The one-dimensional exponential model of [Li–H–H]⁺

Four electrons on a continuous line repel by w(r) = exp(−r/3), in atomic units. Fixed nuclei of charges 3, 1 and 1 at x = −2, 0 and 2 attract each with v(x) = −3 exp(−|x + 2|/3) − exp(−|x|/3) − exp(−|x − 2|/3). E is the lowest singlet, and E′ the second singlet. Nuclear repulsion is not included.

Bounds, including those on v, orbital energies and Onsager's cost, are rounded outwards (lower ones down, upper ones up). Gaps and the percentage recovered come from the printed numbers.

Cutting the line at ±14 with Neumann conditions can only lower E, and v ≥ −0.070 outside. With one, two, three or four electrons out there, their repulsion dropped and the rest bounded as below, the energy is at least −7.017 − 0.070 = −7.087, −5.536 − 2 × 0.070 = −5.676, −3.130 − 3 × 0.070 = −3.340 or −4 × 0.070 = −0.280. So a lower bound for |x| < 14 holds on the whole line, up to −7.087.

At the nuclei, v(−2) = −3 − exp(−2/3) − exp(−4/3) = −3.777, v(0) = −3 exp(−2/3) − 1 − exp(−2/3) = −3.054 and v(2) = −3 exp(−4/3) − exp(−2/3) − 1 = −2.304. Inside the cuts, orbitals 1 to 5 have energies of at least −3.130, −2.495, −1.970, −1.564, −1.162. Dropping w gives E ≥ −2 × 3.130 − 2 × 2.495 = −11.250.

Onsager: w is positive definite, so the four electrons with countercharges 1.7, 1.1 and 0.6 at −2, 0 and 2 have energy ≥ 0, self-terms included. In place of their repulsion, v becomes −1.3 exp(−|x + 2|/3) + 0.1 exp(−|x|/3) − 0.4 exp(−|x − 2|/3), at a cost of ½(4 + 1.7² + 1.1² + 0.6²)w(0) + 2.53w(2) + 1.02w(4) ≤ 5.798. The new levels inside the cuts give E ≥ −2 × 0.956 − 2 × 0.578 − 5.798 = −8.866, recovering 72% of w's effect (about 3.30).

A preliminary trial state gives E ≤ −7.94. Bazley's inequality w ≥ P[P(w + c)⁻¹P]⁻¹P − c holds for any projection P and shift c > 0. If P keeps the orbital products with energy under the cutoff −7.94 + 6c, all others stay at or above −7.94, and a finite matrix gives the bound. Projected singly, the pairs in the orbitals (1,1,2,2), even or odd under exchange, would trade means for harmonic means:
pair | number | ⟨w⟩ | 1/⟨1/(w + 0.1)⟩ − 0.1
(1,1) even | 1 | 0.746 | 0.708
(1,2) odd | 3 | 0.598 − 0.086 ≈ 0.512 | 0.474
(1,2) even | 1 | 0.598 + 0.086 ≈ 0.684 | 0.623
(2,2) even | 1 | 0.610 | 0.520
First order is about −11.250 + 0.746 + 3 × 0.512 + 0.684 + 0.610 ≈ −7.674. The cutoff −7.34 keeps 137 singlets and gives −7.954. The best trial state's main configurations in the first eight orbitals have these uncertified weights.
orbitals | energy | in that matrix's lowest state | in the best trial state
(1,1,2,2) | −2 × 3.130 − 2 × 2.495 = −11.250 | 0.6518 | 0.6499
(1,1,2,4) | −2 × 3.130 − 2.495 − 1.564 = −10.319 | 0.1500 | 0.1510
(1,1,2,3) | −2 × 3.130 − 2.495 − 1.970 = −10.725 | 0.1149 | 0.1149
(1,2,2,3) | −3.130 − 2 × 2.495 − 1.970 = −10.090 | 0.0533 | 0.0533
(1,1,3,3) | −2 × 3.130 − 2 × 1.970 = −10.200 | 0.0056 | 0.0056
(1,2,3,3) | −3.130 − 2.495 − 2 × 1.970 = −9.565 | 0.0045 | 0.0047
(1,1,2,5) | −2 × 3.130 − 2.495 − 1.162 = −9.917 | 0.0037 | 0.0037
all others | – | 0.0162 | 0.0169

Rayleigh–Ritz with walls at ±14 gives upper bounds, and gaps are relative to w's effect, 3.30.
c | cutoff | Neumann states | lower | upper | gap | time
0.1 | −7.34 | 137 | −7.9538 | −7.9478 | 0.18% | 80 ms
0.3 | −6.14 | 429 | −7.9510 | −7.9482 | 0.085% | 0.19 s
0.5 | −4.94 | 1115 | −7.9500 | −7.9483 | 0.052% | 0.70 s
So −7.9500 ≤ E ≤ −7.9483. The trial state has ⟨Σw⟩ ≈ 2.99 and largest natural occupations 1.994, 1.945, 0.053, 0.007, with 1.99846, 1.18517 and 0.81637 electrons nearest to x = −2, 0 and 2.

The same method encloses the other state.
state | bound without w (inside the cuts) | main orbitals and weight | lower | upper | minus E
second singlet | −10.725 | (1,1,2,3), 42% | −7.5486 | −7.5470 | [0.3997, 0.4030]

Moving the three nuclei gives:
spacings | nuclear repulsion | that plus E | E′ − E
1, 1 | 4w(1) + 3w(2) = 4.4064 | [−4.5849, −4.5813] | [0.4999, 0.5068]
1.5, 1.5 | 4w(1.5) + 3w(3) = 3.5298 | [−4.9449, −4.9417] | [0.4613, 0.4674]
2, 2 | 4w(2) + 3w(4) = 2.84446 | [−5.1056, −5.1038] | [0.3997, 0.4030]
2.5, 2.5 | 4w(2.5) + 3w(5) = 2.3050 | [−5.1694, −5.1668] | [0.3313, 0.3380]
3.5, 3.5 | 4w(3.5) + 3w(7) = 1.5365 | [−5.1847, −5.1808] | [0.2308, 0.2386]
The total falls at each step outwards.